Is the CCSD density matrix that of any state? H₂SiPH₂⁻ with P–H at 1.7 Å, (4e, 4o)

The model geometry is Cs, with these bond lengths in Å: Si–P 2.38; Si–H1, Si–H2 1.55; P–H3, P–H4 1.43. Angles: H1–Si–P 91°, H3–P–Si 97°. Dihedrals: H1–Si–P–H3 180°, H2–Si–P–H3 −88°. From there P–H3 and P–H4 are set to 1.7 Å, the pieces moving rigidly. H is the Coulomb Hamiltonian of 4 electrons in the 4 natural orbitals of a ¹A′ CASSCF/cc-pVDZ solution, with 15 inner orbitals (12 a′, 3 a″) kept full. This finite model is defined by its integrals in double precision, and its lower bounds say nothing about the continuum.

Orbitals (Cs labels; main atomic weights):
1 (a′): σ(P–H); H3/H4 1s 49%, P 3p 49%
2 (a″): σ(P–H); H3/H4 1s 56%, P 3p 42%
3 (a″): σ*(P–H); P 3p 54%, H3/H4 1s 44%
4 (a′): σ*(P–H); H3/H4 1s 47%, P 3p 42%

The determinant Φ with occupations |2200⟩ lies at −631.9315 hartree. E is H's lowest singlet eigenvalue, in millihartree (mEh) from there, and −E will be called the correlation energy. Which positivity conditions do the CCSD moments break, and does that take the CCSD energy below E?

Energy bounds are rounded outwards (lower ones down, upper ones up), and the Hartree–Fock, MP2, CCSD and CCSD(T) energies towards E. The bounds' gaps, and the percentages that follow, come from the printed numbers.

⟨H⟩ is linear in the one- and two-electron density matrices (the moments), so its minimum under conditions that every state obeys is a lower bound, here certified in interval arithmetic. The minimizing moments are called the optimum. With annihilators a, occupations n = a†a and their total N, ⟨B†B⟩ ≥ 0 for any linear combination B of monomials aa (D), a†a† (Q) or a†a (G). For aaa (T1) or a†aa (T2), the three-electron terms cancel in ⟨B†B + BB†⟩ ≥ 0. The moments are spin-invariant, and obey the sum rules ⟨X(N − 4)⟩ = ⟨XS_z⟩ = 0 for X = 1 or a†a.

Full CI (12 ¹A′ functions) gives a state Ψ with the leading weights |2200⟩ 0.953, |1111⟩ 0.021, |2020⟩ 0.0091, |0202⟩ 0.0076, |2002⟩ 0.0047, |0220⟩ 0.0033. Ψ proves E ≤ −43.347 and is numerically exact, so a lower bound's gap to that is its own slack. MP2, CCSD (iterated from the CISD amplitudes) and CCSD(T) are floating-point values for the same H, on the restricted Hartree–Fock solution that Φ relaxes to. Its HOMO–LUMO gap is 0.74 hartree. In mEh from Φ, it lies at −0.005, MP2 at −25.809, CCSD at −43.328 and CCSD(T) at −43.343.

The CCSD moments are symmetrized matrix elements between its left (Λ) and right states. They obey the sum rules and give its energy, but since the two states differ, squares need not be positive. Like the optima, they are uncertified. In this selection, n with no arrow counts both spins, and S is an orbital's spin.
rounded mean of | Ψ | CCSD | DQG+T1+T2 | DQG
n₁ | 1.956 | 1.956 | 1.956 | 1.953
n₂ | 1.950 | 1.950 | 1.950 | 1.950
n₃ | 0.047 | 0.047 | 0.047 | 0.050
n₄ | 0.047 | 0.047 | 0.047 | 0.047
a†₃↑a†₃↓a₂↓a₂↑ | −0.095 | −0.095 | −0.095 | −0.115
a†₄↑a†₄↓a₁↓a₁↑ | −0.087 | −0.087 | −0.087 | −0.108
a†₄↑a†₄↓a₂↓a₂↑ | −0.069 | −0.068 | −0.068 | −0.065
S₁·S₂ | −0.016 | −0.016 | −0.016 | −0.011

An eigenvalue is the least value of a condition's mean square over B with coefficients of norm 1. For the CCSD moments:
condition | eigenvalue | its operator B
D | −0.00004 | 0.70 a₄↓a₃↑ − 0.70 a₄↑a₃↓ − 0.10 a₂↓a₁↑ + 0.10 a₂↑a₁↓
Q | −0.00004 | 0.96 a†₁↑a†₁↓ − 0.26 a†₂↑a†₂↓ + …
G | −0.00011 | 0.55 a†₁↑a₃↑ + 0.55 a†₁↓a₃↓ − 0.43 a†₂↑a₄↑ − 0.43 a†₂↓a₄↓ + …
T1 | above −10⁻⁵ | –
T2 | −0.00010 | 0.44 n₃↑a₂↑ + 0.44 n₃↓a₂↑ + 0.33 n₄↓a₂↑ + 0.32 n₄↑a₂↑ − 0.31 a†₂↓a₁↓a₁↑ + …

CCSD violates D, for example on orbitals 2 [σ(P–H)] and 3, 4 [σ*(P–H)]. Take B₁ = a₂↓a₂↑, B₂ = a₃↓a₃↑ and B₃ = a₄↓a₄↑.
rounded mean of | Ψ | CCSD
B₁†B₁ = n₂↑n₂↓ | 0.964189 | 0.964014
B₂†B₂ = n₃↑n₃↓ | 0.012966 | 0.012729
B₃†B₃ = n₄↑n₄↓ | 0.012871 | 0.012550
B₁†B₂ = a†₂↑a†₂↓a₃↓a₃↑ | −0.095130 | −0.095100
B₁†B₃ = a†₂↑a†₂↓a₄↓a₄↑ | −0.068573 | −0.068072
B₂†B₃ = a†₃↑a†₃↓a₄↓a₄↑ | 0.011574 | 0.011830
For B = B₁ + 19B₂ − 13B₃, the last column gives ⟨B†B⟩ = 0.964014 + 361×0.012729 + 169×0.012550 − 38×0.095100 + 26×0.068072 − 494×0.011830 = −0.007815, against 0.270516 in Ψ.

CCSD violates Q, for example on orbitals 1 [σ(P–H)] and 3, 4 [σ*(P–H)]. Take B₁ = a†₄↑a†₄↓, B₂ = a†₃↑a†₃↓ and B₃ = a†₁↑a†₁↓.
rounded mean of | Ψ | CCSD
B₁†B₁ = (1−n₄↑)(1−n₄↓) = 1 − n₄↑ − n₄↓ + n₄↑n₄↓ | 0.96570 | 0.96551
B₂†B₂ = (1−n₃↑)(1−n₃↓) = 1 − n₃↑ − n₃↓ + n₃↑n₃↓ | 0.96562 | 0.96533
B₃†B₃ = (1−n₁↑)(1−n₁↓) = 1 − n₁↑ − n₁↓ + n₁↑n₁↓ | 0.01144 | 0.01123
B₁†B₂ = a₄↓a₄↑a†₃↑a†₃↓ = a†₃↑a†₃↓a₄↓a₄↑ | 0.01157 | 0.01183
B₁†B₃ = a₄↓a₄↑a†₁↑a†₁↓ = a†₁↑a†₁↓a₄↓a₄↑ | −0.08724 | −0.08728
B₂†B₃ = a₃↓a₃↑a†₁↑a†₁↓ = a†₁↑a†₁↓a₃↓a₃↑ | −0.05780 | −0.05813
For B = 3B₁ + 2B₂ + 33B₃, the last column gives ⟨B†B⟩ = 9×0.96551 + 4×0.96533 + 1089×0.01123 + 12×0.01183 − 198×0.08728 − 132×0.05813 = −0.03226, against 0.24766 in Ψ.

CCSD violates G, for example on orbitals 1, 2 [σ(P–H)] and 3, 4 [σ*(P–H)]. Take B₁ = a†₃↑a₁↓, B₂ = a†₄↑a₂↓ and B₃ = a†₁↑a₃↓.
rounded mean of | Ψ | CCSD
B₁†B₁ = n₁↓(1−n₃↑) = n₁↓ − n₁↓n₃↑ | 0.96362 | 0.96324
B₂†B₂ = n₂↓(1−n₄↑) = n₂↓ − n₂↓n₄↑ | 0.96219 | 0.96192
B₃†B₃ = (1−n₁↑)n₃↓ = n₃↓ − n₁↑n₃↓ | 0.00945 | 0.00914
B₁†B₂ = a†₁↓a₃↑a†₄↑a₂↓ = −a†₁↓a†₄↑a₃↑a₂↓ | −0.00944 | −0.00964
B₁†B₃ = a†₁↓a₃↑a†₁↑a₃↓ = −a†₁↑a†₁↓a₃↓a₃↑ | 0.05780 | 0.05813
B₂†B₃ = a†₂↓a₄↑a†₁↑a₃↓ = a†₁↑a†₂↓a₄↑a₃↓ | −0.07467 | −0.07457
For B = 3B₁ − 4B₂ − 50B₃, the last column gives ⟨B†B⟩ = 9×0.96324 + 16×0.96192 + 2500×0.00914 + 24×0.00964 − 300×0.05813 − 400×0.07457 = −0.12576, against 0.71118 in Ψ.

The lower bounds L are:
conditions | L | gap over −E | seconds
DQ | −66.406 | 53% | 0.01
DQG | −44.307 | 2.2% | 0.02
DQG+T1 | −43.379 | 0.074% | 0.02
DQG+T1+T2 | −43.350 | 0.0069% | 0.05
Each comes with an identity ⟨H⟩ − L = a sum of squares, which holds for any moments that obey the sum rules. Split by condition, the certificates found give, in mEh:
certificate | moments | D | Q | G | T1 | T2 | rounding | ⟨H⟩ − L
DQ | Ψ | 11.903 | 11.154 | – | – | – | 0.002 | 23.059
DQ | CCSD | 11.914 | 11.164 | – | – | – | 0.000 | 23.078
DQG | Ψ | 0.099 | 0.069 | 0.791 | – | – | 0.001 | 0.960
DQG | CCSD | 0.094 | 0.071 | 0.815 | – | – | −0.001 | 0.979
DQG+T1 | Ψ | 0.011 | 0.006 | 0.009 | 0.004 | – | 0.002 | 0.032
DQG+T1 | CCSD | 0.001 | −0.001 | 0.032 | 0.019 | – | 0.000 | 0.051
DQG+T1+T2 | Ψ | 0.000 | 0.000 | 0.002 | 0.000 | 0.000 | 0.001 | 0.003
DQG+T1+T2 | CCSD | 0.001 | 0.001 | 0.003 | 0.001 | 0.017 | −0.001 | 0.022

CCSD is at least 0.019 mEh above E (about 0.044% of −E), although no state has its moments. CCSD(T) is at least 0.004 mEh above E (about 0.0092% of −E). MP2 is at least 17.538 mEh above E (about 40% of −E).